The best order of 5 unequal parallel dipoles in a linear harmonic trap

5 classical particles move on the x axis: 1 of kind A (moment q = 1, trap energy 0.5x²), 2 of kind B (moment q = 2, trap energy 0.5x²), 1 of kind C (moment q = 3, trap energy 0.5x²) and 1 of kind D (moment q = 9, trap energy 0.5x²). A pair at distance r adds qq′/r³. Find the order in the ground state, and enclose its energy E₀.

Bounds, including the cost of other orders, are rounded outwards (lower ones down, upper ones up), and the closest rival's energy down and its slack up. Percentages come from the printed bounds.

Clusters first. Write each trap energy as kx²/2. The k total 5, so Lagrange's identity bounds the trap energy below by Σ_pairs kk′r²/10, and each pair can be minimized alone.
pair | number | energy | best r | minimum
AB | 2 | (1/10)r² + 2/r³ | 1.974 | 0.6497
AC | 1 | (1/10)r² + 3/r³ | 2.141 | 0.7641
AD | 1 | (1/10)r² + 9/r³ | 2.667 | 1.1857
BB | 1 | (1/10)r² + 4/r³ | 2.268 | 0.8573
BC | 2 | (1/10)r² + 6/r³ | 2.46 | 1.0082
BD | 2 | (1/10)r² + 18/r³ | 3.064 | 1.5646
CD | 1 | (1/10)r² + 27/r³ | 3.323 | 1.8401
So E₀ ≥ 11.09. The sum of a triple's three such pair energies has the minimum (certified as below) BAB 2.633 (×1), BAC 2.890 (×2), BAD 3.836 (×2), CAD 4.180 (×1), BBC 3.711 (×1), BBD 4.856 (×1), CBD 5.242 (×2). Each pair lies in 3 triples, and dividing the total by 3 gives E₀ ≥ 13.10. The 5 clusters of 4, divided by 3, give 15.39.

In a fixed order each pair energy is convex in x′ − x, so it lies above its tangent at trial positions, a constant force 3qq′/r⁴. The particles then decouple. With G the net force on one from the others, minimizing kx²/2 − Gx gives E ≥ E_trial − Σ (kx − G)²/(2k) for that whole order. Take CBABD at −2.88, −1.26, −0.1, 1.06, 3.17. For each later particle, a row gives the distance, the pair energy and the force on that particle.
C₁ | 1.62, 1.41126, 2.6134 | 2.78, 0.13963, 0.1507 | 3.94, 0.0981, 0.0747 | 6.05, 0.12193, 0.0605
B₂ | 1.16, 1.28132, 3.3137 | 2.32, 0.32033, 0.4142 | 4.43, 0.20704, 0.1402
A₃ | 1.16, 1.28132, 3.3137 | 3.27, 0.25739, 0.2361
B₄ | 2.11, 1.91613, 2.7244
particle | G | kx | slack
C₁ | −2.8993 | −2.88 | 0.000186
B₂ | −1.2547 | −1.26 | 1.40×10⁻⁵
A₃ | −0.0854 | −0.1 | 0.000107
B₄ | 1.0782 | 1.06 | 0.000166
D₅ | 3.1612 | 3.17 | 3.87×10⁻⁵
The rows' pair energies sum to 1.77092 + 1.80869 + 1.53871 + 1.91613, and the trap adds 10.53225. The minimum for CBABD is therefore in [17.56618, 17.56670].

trial for CBABD | lower | upper | gap/E₀
equal spacing 1.5 from −3, matched to the equilibrium | −79 | 21 | 569%
equilibrium rounded to 0.1 | 17.21 | 17.59 | 2.2%
equilibrium rounded to 0.01 | 17.56618 | 17.56670 | 0.0030%
equilibrium rounded to 0.001 | 17.56653 | 17.56664 | 0.00063%
Measured from the final upper bound, the cluster bounds leave 37%, 25% and 12%.

The closest rival, CBBAD, taken at −2.94, −1.33, 0.02, 1.19, 3.06, has the unbalanced forces −0.067, 0.102, −0.007, −0.016, −0.012, so it can't go below its energy less its slack, 17.6622 − 0.0077 = 17.6545. Certifying all 30 orders (up to reflection) at their equilibria, in interval arithmetic, took 0.04 s. The table has the lowest 14 and the highest two.
rank | order | spacings | E, at least
1 | CBABD | 1.62, 1.16, 1.16, 2.11 | 17.56663
2 | CBBAD | 1.62, 1.35, 1.17, 1.87 | 17.6618
3 | CABBD | 1.42, 1.15, 1.35, 2.11 | 17.877
4 | BCABD | 1.60, 1.28, 1.16, 2.11 | 18.249
5 | BCBAD | 1.59, 1.47, 1.17, 1.87 | 18.406
6 | BBACD | 1.47, 1.16, 1.27, 2.28 | 18.494
7 | BBCAD | 1.46, 1.47, 1.28, 1.88 | 18.62
8 | BACBD | 1.28, 1.26, 1.47, 2.11 | 18.88
9 | BABCD | 1.27, 1.14, 1.46, 2.27 | 18.93
10 | ACBBD | 1.34, 1.46, 1.34, 2.10 | 19.65
11 | ABBCD | 1.23, 1.33, 1.46, 2.26 | 19.98
12 | ABCBD | 1.23, 1.45, 1.47, 2.10 | 20.00
13 | BDABC | 2.01, 1.65, 1.17, 1.61 | 20.68
14 | BBADC | 1.46, 1.16, 1.64, 2.20 | 20.96
29 | ACDBB | 1.31, 2.01, 1.85, 1.43 | 24.40
30 | ABDCB | 1.20, 1.84, 2.02, 1.55 | 24.48
The first equilibrium's energy is at most 17.56664. So 17.56663 ≤ E₀ ≤ 17.56664, and the ground state is CBABD. Any inequivalent order costs at least 0.095 more, about 0.54% of E₀.